Weighted clusters for the transverse-field Ising ferromagnet on the square-hexagon-dodecagon lattice, J = (−1, −1, −1), h = 1.5

Spins 1/2 with Pauli matrices X, Y, Z sit on the infinite square-hexagon-dodecagon lattice (4.6.12). Its 2D cell has twelve sites (A1 to A12), and A10(−1,1) is A10 shifted by (−1,1) cells. Each cell's 18 bonds form three symmetry classes:
class 1, J₁ = −1: A1–A4, A2–A3, A5–A6, A7–A9, A8–A11, A10–A12 (making dimers)
class 2, J₂ = −1: A1–A2, A3–A4, A5–A11, A6–A8, A7–A10, A9–A12 (making dimers)
class 3, J₃ = −1: A1–A5, A2–A10(−1,1), A3–A8(0,1), A4–A9, A6–A7, A11–A12(−1,0) (making dimers)
H = Σ J ZᵢZⱼ − h Σ Xᵢ counts each bond once, with h = 1.5. Bound the ground-state energy per site, e.

Bounds are rounded outwards (lower ones down, upper ones up), and a tiny safety margin can shift even round values. Gaps and percentages come from the printed numbers.

Let z₁, z₂, z₃ be the means of ⟨ZZ⟩ over each class and x that of ⟨X⟩ over the sites. Then e = −0.5 z₁ − 0.5 z₂ − 0.5 z₃ − 1.5 x. A site's X term anticommutes with its half of its bonds, of norm 1.5. Their squares add, so e ≥ −√(1.5² + 1.5²) ≥ −2.1214.

Any state bounds e from above. These repeat a unit along the given cell vectors, perhaps with commuting or disjoint gates on top, so that interval arithmetic can evaluate them on the infinite lattice.
optimized unit | repeated by | e ≤
twelve unentangled spins | (1,0) (0,1) | −1.875 + 10⁻⁶
twelve spins with 18 commuting gates exp(−iθSᶻSᶻ), one a bond, in local axes | (1,0) (0,1) | −1.8868
two 12-site clusters | (1,0) (1,−2) | −1.8856
one 12-site cluster joined by two 4-site gates | (1,0) (0,1) | −1.8882

For Anderson's cluster bound, spread one cell's total couplings, −6 for z₁, −6 for z₂, −6 for z₃ and −18 for x, over the matching terms in a cluster, to make an operator W. Averaged over its symmetry copies, ⟨W⟩ = 12e in the ground state, so e ≥ λ/12 for its lowest eigenvalue λ. The weights can be tuned, and other terms added with weights that cancel over equivalent places, since neither changes that average. These are five of 36 clusters tried with tuned weights, each the best trade-off of bound and simplicity in its size range, except II, picked as a weaker contrast:
I, a class-3 bond with its four neighbours: A1, A5, A4, A6, A2, A11
II, a class-2 bond with two of its four neighbours and two further sites: A1, A2, A5, A10(−1,1), A6, A12(−1,1)
III, a square with its four neighbours: A1, A2, A3, A4, A5, A9, A8(0,1), A10(−1,1)
IV, a class-1 bond with its four neighbours and four further sites: A1, A4, A2, A3, A5, A9, A8(0,1), A10(−1,1), A11, A12
V, a hexagon with its six neighbours: A1, A4, A9, A7, A6, A5, A2, A3, A8, A10, A11, A12

The table has certified lower bounds on e, with the number of free weights in brackets. The gap is from a row's best bound to the best trial state's energy, relative to that energy's magnitude, 1.8882.
cluster | sites | bonds by class | equal weights | tuned weights | added pair terms | added three-site terms | gap | seconds
I | 6 | 2+2+1 | −2.0246 | −1.9146 (2) | none free | none free | 1.4% | 0.2
II | 6 | 2+1+2 | −1.9992 | −1.9465 (2) | none free | none free | 3.1% | 0.2
III | 8 | 2+2+4 | −2.0418 | −1.8998 (1) | none free | none free | 0.61% | 0.3
IV | 10 | 2+4+4 | −2.0071 | −1.8958 (7) | −1.8941 (28) | −1.8940 (140) | 0.31% | 33
V | 12 | 6+6+3 | −1.9328 | −1.8933 (2) | −1.8919 (4) | not run | 0.20% | 4
On V, tuned weights close 89% of the gap from −1.9328 and added pair terms 3.1%.

Number the sites of IV from 1 to 10. Each row's terms share its weight evenly.
for | terms | equal weight | mean in a ground state of that W | tuned weight
z₁ | 1–2 | −3 | 0.860 | −3.2
z₁ | 3–4 | −3 | 0.854 | −2.8
z₂ | 1–3, 2–4 | −3 | 0.833 | −5.4
z₂ | 5–9, 6–10 | −3 | 0.467 | −0.6
z₃ | 1–5, 2–6 | −3 | 0.627 | −3.4
z₃ | 3–8, 4–7 | −3 | 0.565 | −2.6
x | 1, 2 | −3.6 | 0.393 | −7.8
x | 3, 4 | −3.6 | 0.403 | −6.9
x | 5, 6 | −3.6 | 0.712 | −1.9
x | 7, 8 | −3.6 | 0.810 | −1.2
x | 9, 10 | −3.6 | 0.868 | −0.2
Equal weights let x be 0.393 on site 1 but 0.868 on the equivalent site 9. Tuning gives these two terms the weights −3.9 and −0.10, and both means become 0.570 in a mixture of the tuned W's lowest states. With these rounded weights, interval Cholesky factorization proves W ≥ −22.7501, so e ≥ −1.8959. The table's −1.8958 comes from a separate certificate, with the weights tuned to seven decimals.

The best lower bound is the table's entry for V with added pair terms, whose certificate isn't printed. So −1.8919 ≤ e ≤ −1.8882, which is 0.0132 to 0.0169 below the unentangled state's −1.875. Quantum Monte Carlo on 768 sites at temperature 1/10 gives an uncertified −1.8886 ± 0.0005.
uncertified mean | optimum of cluster V | best trial state | difference × coefficient in e
z₁ | 0.7020 | 0.7215 | −0.0098
z₂ | 0.7056 | 0.7213 | −0.0079
z₃ | 0.7033 | 0.7196 | −0.0082
x | 0.5576 | 0.5380 | 0.0294
The last column adds up to 0.0035, which differs from cluster V's gap of 0.0037 owing to rounding.

Retuning cluster IV, without added terms, at other values of h gives these bounds, beside its uncertified means:
h | e ≥ | z₁ | z₂ | z₃ | x
0 | −1.5001 | 1.00 | 1.00 | 1.00 | 0.00
0.5 | −1.5419 | 0.97 | 0.97 | 0.97 | 0.17
1 | −1.6698 | 0.88 | 0.88 | 0.88 | 0.35
2 | −2.2439 | 0.43 | 0.42 | 0.42 | 0.80
2.5 | −2.6751 | 0.28 | 0.27 | 0.27 | 0.90
3.5 | −3.6151 | 0.17 | 0.16 | 0.16 | 0.96
Used as a trial state at another h, the original ground state has energy e + (−x)(h − 1.5), which can't be below that row's bound. Since e ≤ −1.8882, h = 2 gives x ≤ (−2.2439 + 1.8882)/(−0.5) ≤ 0.712 and h = 1 gives x ≥ (−1.6698 + 1.8882)/0.5 ≥ 0.436.